The best order of 9 unequal screened charges in a linear harmonic trap

9 classical particles move on the x axis: 5 of kind A (charge q = 3, trap energy 1.5x²), 3 of kind B (charge q = 4, trap energy 2x²) and 1 of kind C (charge q = 6, trap energy 3x²). A pair at distance r adds qq′ exp(−r)/r. Find the order in the ground state, and enclose its energy E₀.

Bounds, including the cost of other orders, are rounded outwards (lower ones down, upper ones up), and the closest rival's energy down and its slack up. Percentages come from the printed bounds.

Clusters first. Write each trap energy as kx²/2. The k total 33, so Lagrange's identity bounds the trap energy below by Σ_pairs kk′r²/66, and each pair can be minimized alone.
pair | number | energy | best r | minimum
AA | 10 | (3/22)r² + 9 exp(−r)/r | 2.246 | 1.1119
AB | 15 | (2/11)r² + 12 exp(−r)/r | 2.246 | 1.4826
AC | 5 | (3/11)r² + 18 exp(−r)/r | 2.246 | 2.2239
BB | 3 | (8/33)r² + 16 exp(−r)/r | 2.246 | 1.9768
BC | 3 | (4/11)r² + 24 exp(−r)/r | 2.246 | 2.9651
So E₀ ≥ 59.30. The sum of a triple's three such pair energies has the minimum (certified as below) AAA 4.3692 (×10), ABA 5.2110 (×30), ACA 6.8200 (×10), ABB 6.3852 (×15), ACB 8.2925 (×15), BBB 7.7675 (×1), BCB 9.9919 (×3). Each pair lies in 7 triples, and dividing the total by 7 gives E₀ ≥ 75.16. The 126 clusters of 4, divided by 21, give 89.59. The 126 clusters of 5, divided by 35, give 101.68.

In a fixed order each pair energy is convex in x′ − x, so it lies above its tangent at trial positions, a constant force qq′ e⁻ʳ(1 + r)/r². The particles then decouple. With G the net force on one from the others, minimizing kx²/2 − Gx gives E ≥ E_trial − Σ (kx − G)²/(2k) for that whole order. Take AAABCBBAA at −3.512, −2.592, −1.817, −1.03, −0.087, 0.853, 1.707, 2.564, 3.49. For each later particle, a row gives the distance, the pair energy and the force on that particle.
A₁ | 0.92, 3.89856, 8.136 | 1.695, 0.97486, 1.55 | 2.482, 0.40407, 0.567 | 3.425, 0.17106, 0.221 | 4.365, 0.03495, 0.043 | 5.219, 0.01245, 0.015 | 6.076, 0.0034, 0.004 | 7.002, 0.00117, 0.001
A₂ | 0.775, 5.35011, 12.253 | 1.562, 1.61114, 2.643 | 2.505, 0.58689, 0.821 | 3.445, 0.11113, 0.143 | 4.299, 0.03791, 0.047 | 5.156, 0.01006, 0.012 | 6.082, 0.00338, 0.004
A₃ | 0.787, 6.94092, 15.76 | 1.73, 1.84458, 2.911 | 2.67, 0.31125, 0.428 | 3.524, 0.10039, 0.129 | 4.381, 0.02571, 0.032 | 5.307, 0.00841, 0.01
B₄ | 0.943, 9.91197, 20.423 | 1.883, 1.29269, 1.979 | 2.737, 0.3786, 0.517 | 3.594, 0.09178, 0.117 | 4.52, 0.02891, 0.035
C₅ | 0.94, 9.97348, 20.584 | 1.794, 2.22466, 3.465 | 2.651, 0.47923, 0.66 | 3.577, 0.1407, 0.18
B₆ | 0.854, 7.97581, 17.315 | 1.711, 1.26722, 2.008 | 2.637, 0.32571, 0.449
B₇ | 0.857, 5.94306, 12.878 | 1.783, 1.13157, 1.766
A₈ | 0.926, 3.85013, 8.008
particle | G | kx | slack
A₁ | −10.537 | −10.536 | 1.7×10⁻⁷
A₂ | −7.787 | −7.776 | 2.0×10⁻⁵
A₃ | −5.467 | −5.451 | 4.3×10⁻⁵
B₄ | −4.101 | −4.12 | 4.5×10⁻⁵
C₅ | −0.513 | −0.522 | 6.8×10⁻⁶
B₆ | 3.405 | 3.412 | 6.1×10⁻⁶
B₇ | 6.844 | 6.828 | 3.2×10⁻⁵
A₈ | 7.703 | 7.692 | 2.0×10⁻⁵
A₉ | 10.453 | 10.47 | 4.8×10⁻⁵
The rows' pair energies sum to 5.50052 + 7.71062 + 9.23126 + 11.70395 + 12.81807 + 9.56874 + 7.07463 + 3.85013, and the trap adds 71.08986. The minimum for AAABCBBAA is therefore in [138.5475, 138.5478].

trial for AAABCBBAA | lower | upper | gap/E₀
equal spacing 0.9 from −3.6, matched to the equilibrium | 120 | 140 | 14%
equilibrium rounded to 0.1 | 126 | 139 | 9.4%
equilibrium rounded to 0.01 | 138.43 | 138.56 | 0.094%
equilibrium rounded to 0.001 | 138.54756 | 138.54778 | 0.00016%
Measured from the final upper bound, the cluster bounds leave 57%, 46%, 35% and 27%.

The closest rival, AAABBCBAA, taken at −3.525, −2.606, −1.833, −1.051, −0.23, 0.704, 1.684, 2.546, 3.474, has the unbalanced forces 0.012, −0.018, −0.014, 0.052, −0.025, 0.001, −0.022, 0.016, −0.006, so it can't go below its energy less its slack, 138.720 − 0.001 = 138.719. Certifying all 252 orders (up to reflection) at their equilibria, in interval arithmetic, took 0.5 s. The table has the lowest 14 and the highest two.
rank | order | spacings | E, at least
1 | AAABCBBAA | 0.92, 0.78, 0.79, 0.94, 0.94, 0.85, 0.86, 0.93 | 138.54775
2 | AAABBCBAA | 0.92, 0.77, 0.78, 0.82, 0.93, 0.98, 0.86, 0.93 | 138.720
3 | AABACBBAA | 0.92, 0.85, 0.78, 0.86, 0.94, 0.85, 0.86, 0.93 | 138.738
4 | AAACBBBAA | 0.92, 0.78, 0.91, 0.94, 0.82, 0.85, 0.85, 0.92 | 138.760
5 | AABABCBAA | 0.92, 0.85, 0.77, 0.75, 0.93, 0.98, 0.86, 0.93 | 138.961
6 | AAABCBABA | 0.92, 0.77, 0.79, 0.94, 0.94, 0.78, 0.83, 1.01 | 138.985
7 | AABBACBAA | 0.92, 0.85, 0.85, 0.74, 0.85, 0.98, 0.86, 0.93 | 139.005
8 | AAABBCABA | 0.92, 0.77, 0.78, 0.82, 0.93, 0.90, 0.84, 1.02 | 139.111
9 | AAAACBBBA | 0.92, 0.77, 0.71, 0.87, 0.93, 0.84, 0.91, 1.02 | 139.135
10 | AAABCABBA | 0.92, 0.77, 0.79, 0.94, 0.86, 0.77, 0.91, 1.02 | 139.159
11 | AABACBABA | 0.92, 0.85, 0.78, 0.86, 0.94, 0.78, 0.83, 1.01 | 139.177
12 | AAACBBABA | 0.92, 0.78, 0.91, 0.93, 0.81, 0.77, 0.83, 1.01 | 139.205
13 | AABBCAABA | 0.92, 0.86, 0.85, 0.94, 0.86, 0.70, 0.83, 1.01 | 139.206
14 | AAAABCBBA | 0.92, 0.77, 0.71, 0.75, 0.93, 0.97, 0.92, 1.02 | 139.274
251 | BBBAAAAAC | 1.04, 0.88, 0.74, 0.65, 0.65, 0.67, 0.71, 1.00 | 145.94
252 | BBAAAAABC | 1.03, 0.80, 0.68, 0.65, 0.65, 0.66, 0.77, 1.09 | 146.23
The first equilibrium's energy is at most 138.54776. So 138.54775 ≤ E₀ ≤ 138.54776, and the ground state is AAABCBBAA. Any inequivalent order costs at least 0.17 more, about 0.12% of E₀.